The second gap of the optical superlattice −8 cos 8x − 6 cos 10x

An atom on the infinite line has H = −d²/dx² + V with V = −8 cos 8x − 6 cos 10x, of period π, in recoil units. Bound the gap between bands 2 and 3.

Bounds are rounded outwards (lower ones down, upper ones up). Percentages, and bounds on the gap for this V, come from the printed numbers.

V is even, so by Floquet theory gap n lies between the levels aₙ and bₙ that grow out of cos nx and sin nx. Here they are a₂ and b₂, of period π. Adding the amplitudes gives V ≥ v = −14.

a₂ is the second level among 1, cos 2x, cos 4x, …, where
V × 1 = −8 cos 8x − 6 cos 10x
V cos 2x = −4 cos 6x − 3 cos 8x − 4 cos 10x − 3 cos 12x
V cos 4x = −4 cos 4x − 3 cos 6x − 4 cos 12x − 3 cos 14x
V cos 6x = −4 cos 2x − 3 cos 4x − 4 cos 14x − 3 cos 16x
V cos 8x = −4 − 3 cos 2x − 4 cos 16x − 3 cos 18x
Twice the mean of f(H − E)g, for f and g up to cos 8x, is the matrix

  [−2E, 0, 0, 0, −8]
  [0, 4 − E, 0, −4, −3]
  [0, 0, 12 − E, −3, 0]
  [0, −4, −3, 36 − E, 0]
  [−8, −3, 0, 0, 64 − E]

At E = 3.37 its pivots in Gaussian elimination (exact in sign) are −6.74, 0.630, 8.63, 6.19 and −2.77. As two are negative, min–max gives a₂ < 3.37. On the omitted waves H − E ≥ q² + v − E, where q ≥ 10 is the wave number. So the Schur complement is at least the matrix minus Σ uuᵀ/(q² + v − E), with u each wave's column of couplings. For the lower bound take E = 3.13:

omitted | u | denominator
cos 10x | (−6, −4, 0, 0, 0) | 100 − 14 − 3.13 = 82.87
cos 12x | (0, −3, −4, 0, 0) | 144 − 14 − 3.13 = 126.87
cos 14x | (0, 0, −3, −4, 0) | 196 − 14 − 3.13 = 178.87
cos 16x | (0, 0, 0, −3, −4) | 256 − 14 − 3.13 = 238.87
cos 18x | (0, 0, 0, 0, −3) | 324 − 14 − 3.13 = 306.87

The entries that change are
(1, 1): −6.26 − 36/82.87 ≈ −6.69442
(1, 2): 0 − 24/82.87 ≈ −0.28961
(2, 2): 0.87 − 16/82.87 − 9/126.87 ≈ 0.60599
(2, 3): 0 − 12/126.87 ≈ −0.09459
(3, 3): 8.87 − 16/126.87 − 9/178.87 ≈ 8.69357
(3, 4): −3 − 12/178.87 ≈ −3.06709
(4, 4): 32.87 − 16/178.87 − 9/238.87 ≈ 32.74287
(4, 5): 0 − 12/238.87 ≈ −0.05024
(5, 5): 60.87 − 16/238.87 − 9/306.87 ≈ 60.77369

The pivots become −6.69, 0.619, 8.68, 5.32 and 2.06. As only one is negative, a₂ ≥ 3.13.

b₂ is the lowest level among sin 2x, sin 4x, sin 6x, …, where
V sin 2x = 4 sin 6x + 3 sin 8x − 4 sin 10x − 3 sin 12x
V sin 4x = 4 sin 4x + 3 sin 6x − 4 sin 12x − 3 sin 14x
V sin 6x = 4 sin 2x + 3 sin 4x − 4 sin 14x − 3 sin 16x
V sin 8x = 3 sin 2x − 4 sin 16x − 3 sin 18x
V sin 10x = −4 sin 2x − 4 sin 18x − 3 sin 20x
Up to sin 10x the matrix is

  [4 − E, 0, 4, 3, −4]
  [0, 20 − E, 3, 0, 0]
  [4, 3, 36 − E, 0, 0]
  [3, 0, 0, 64 − E, 0]
  [−4, 0, 0, 0, 100 − E]

At E = 3.2 its pivots are 0.800, 16.8, 12.3, 31.2 and −5.72. As one is negative, b₂ < 3.2. For the lower bound take E = 3.11:

omitted | u | denominator
sin 12x | (−3, −4, 0, 0, 0) | 144 − 14 − 3.11 = 126.89
sin 14x | (0, −3, −4, 0, 0) | 196 − 14 − 3.11 = 178.89
sin 16x | (0, 0, −3, −4, 0) | 256 − 14 − 3.11 = 238.89
sin 18x | (0, 0, 0, −3, −4) | 324 − 14 − 3.11 = 306.89
sin 20x | (0, 0, 0, 0, −3) | 400 − 14 − 3.11 = 382.89

The entries that change are
(1, 1): 0.89 − 9/126.89 ≈ 0.819072
(1, 2): 0 − 12/126.89 ≈ −0.094570
(2, 2): 16.89 − 16/126.89 − 9/178.89 ≈ 16.713596
(2, 3): 3 − 12/178.89 ≈ 2.932920
(3, 3): 32.89 − 16/178.89 − 9/238.89 ≈ 32.762885
(3, 4): 0 − 12/238.89 ≈ −0.050232
(4, 4): 60.89 − 16/238.89 − 9/306.89 ≈ 60.793697
(4, 5): 0 − 12/306.89 ≈ −0.039102
(5, 5): 96.89 − 16/306.89 − 9/382.89 ≈ 96.814359

The pivots become 0.819, 16.7, 12.5, 32.4 and 2.57. As none is negative, b₂ ≥ 3.11.

So −0.07 ≤ a₂ − b₂ ≤ 0.26, which leaves even its sign open. With other numbers of waves in each sector:

waves | b₂ | a₂ | uncertainty/gap | time
2 | [2.6, 4.1] | [1.9, 4.1] | 9420% | 2 ms
3 | [3.04, 3.50] | [2.7, 4.1] | 4735% | 2 ms
4 | [3.08, 3.36] | [3.10, 3.50] | 1731% | 2 ms
5 | [3.114, 3.191] | [3.13, 3.37] | 807% | 3 ms
6 | [3.1217, 3.1242] | [3.153, 3.235] | 215% | 3 ms
7 | [3.1218, 3.1233] | [3.1609, 3.1649] | 14% | 2 ms
8 | [3.12187, 3.12201] | [3.1610, 3.1626] | 4.4% | 2 ms
9 | [3.12187, 3.12201] | [3.16114, 3.16148] | 1.2% | 2 ms
10 | [3.1218816, 3.1218891] | [3.16115, 3.16128] | 0.35% | 2 ms
11 | [3.12188184, 3.12188234] | [3.161159, 3.161175] | 0.042% | 2 ms
12 | [3.12188185, 3.12188193] | [3.16115974, 3.16116054] | 0.0022% | 3 ms
13 | [3.12188185, 3.12188187] | [3.16115975, 3.16115993] | 0.00051% | 3 ms

The gap therefore lies in [0.03927788, 0.03927808].

No sum of the steps 8 and 10 takes wave number −2 to 2, so this gap opens only through scattering that includes a backward step.

Changing one amplitude:

amplitude of cos 10x | a₂ − b₂
6 | [0.0392, 0.0393]
0 | 0, as the period shortens
−3 | [0.00994, 0.00995]
−6 | [0.0392, 0.0393]
−12 | [0.149, 0.150]
−18 | [0.309, 0.310]